Two equal rooms joined by two doors

The hard box 0 < x < 24, 0 < y < 10 has a thin hard wall at x = 12, open for 0 < y < 1 and 3 < y < 9. Bound the lowest levels of the continuum −∇².

Bounds, including those on the lowest level's shift, are rounded outwards (lower ones down, upper ones up). Gaps and the shift come from the printed numbers.

Without the wall, the first levels are 169π²/14400 = 0.1158 and 61π²/3600 = 0.16723. With the doors shut, the first is 61π²/3600 = 0.16723. At energy E, the mode sin qy with q = mπ/10 has κ = √(q² − E), and with unit value at the wall and zero at both ends, its slope drops there by D = 2κ coth 12κ.

Weinstein's method lowers the levels by relaxing ψ = 0 on the wall to the single condition ∫gψ dy = 0. Take g = 1 on (1, 1.25), 2 on (1.25, 2.75), 12 on (2.75, 3), 7 on (9, 9.25) and 1 on (9.25, 10), so that G = ∫g sin qy dy = [cos(q) + cos(5q/4) + 10 cos(11q/4) − 12 cos(3q) + 7 cos(9q) − 6 cos(37q/4) − cos(10q)]/q. At E = 0.136:

m | κ | D | G | G²/D ≤
1 | 0.193142i | −0.35764 | 4.7518 | −63.13
2 | 0.5087 | 1.0174 | 4.7381 | 22.07
3 | 0.86733 | 1.7347 | 5.6284 | 18.27
4 | 1.2013 | 2.403 | −1.478 | 0.91
5 | 1.527 | 3.054 | −0.581 | 0.12
6 | 1.8485 | 3.697 | −5.457 | 8.06
7 | 2.168 | 4.336 | 0.656 | 0.10
8 | 2.486 | 4.972 | −0.890 | 0.16
9 | 2.8033 | 5.607 | 3.708 | 2.46
10 | 3.120 | 6.240 | −0.170 | 0.01

The later terms add at most 9.22, for a total of at most −1.75. A negative total means that the constraint removes the one level below E, so λ₁ ≥ 0.136. From above, let ψ solve −∇²ψ = Eψ in each room. Across the doors it is piecewise linear, with 0 at the ends and 0 at 0.5, 3 at 3.5, 6 at 6 and 2 at 8.5. Its transform is F = [−6 sin(3q) + 24/5 sin(7q/2) + 14/5 sin(6q) + 12/5 sin(17q/2) − 4 sin(9q)]/q². At E = 0.139:

m | κ | D | F | F²D ≤
1 | 0.20076i | −0.4464 | 19.648 | −172.3
2 | 0.5058 | 1.012 | −7.749 | 60.8
3 | 0.8656 | 1.731 | −5.760 | 57.5
4 | 1.200 | 2.400 | 1.992 | 9.6
5 | 1.526 | 3.052 | 0.123 | 0.1
6 | 1.8477 | 3.695 | 1.523 | 8.6
7 | 2.1673 | 4.335 | 0.190 | 0.2
8 | 2.4855 | 4.971 | 0.399 | 0.8
9 | 2.8027 | 5.605 | −1.635 | 15.0
10 | 3.1194 | 6.239 | −0.243 | 0.4

The later terms add at most 15.6, for a total of at most −3.7. This has the sign of ∫|∇ψ|² − Eψ², so λ₁ ≤ 0.139. With several functions of each kind the sums become matrices, whose negative eigenvalues count the levels. The first row below starts afresh, with a constant g on each piece of wall and a single hat function in each door, and later rows subdivide these, most finely near the wall's tips. Levels that the first row already fixes to within 0.05% are left out.

functions g, ψ | λ₁ | λ₃ | λ₅ | λ₁'s gap/shift | time
2, 2 | 0.133 to 0.144 | 0.272 to 0.291 | 0.447 to 0.460 | 36% | 0.1 s
9, 7 | 0.1365 to 0.1382 | 0.2768 to 0.2798 | 0.4488 to 0.4515 | 5.6% | 90 ms
16, 16 | 0.13689 to 0.13722 | 0.2773 to 0.2780 | 0.4490 to 0.4495 | 1.1% | 0.2 s
33, 35 | 0.136999 to 0.137035 | 0.2775 to 0.2777 | 0.4491 to 0.4493 | 0.12% | 0.3 s

The shift of λ₁ from the shut room is 0.03019 to 0.03024, and the table divides by the first. This shift is also the splitting from the lowest odd state, since that ignores the doors.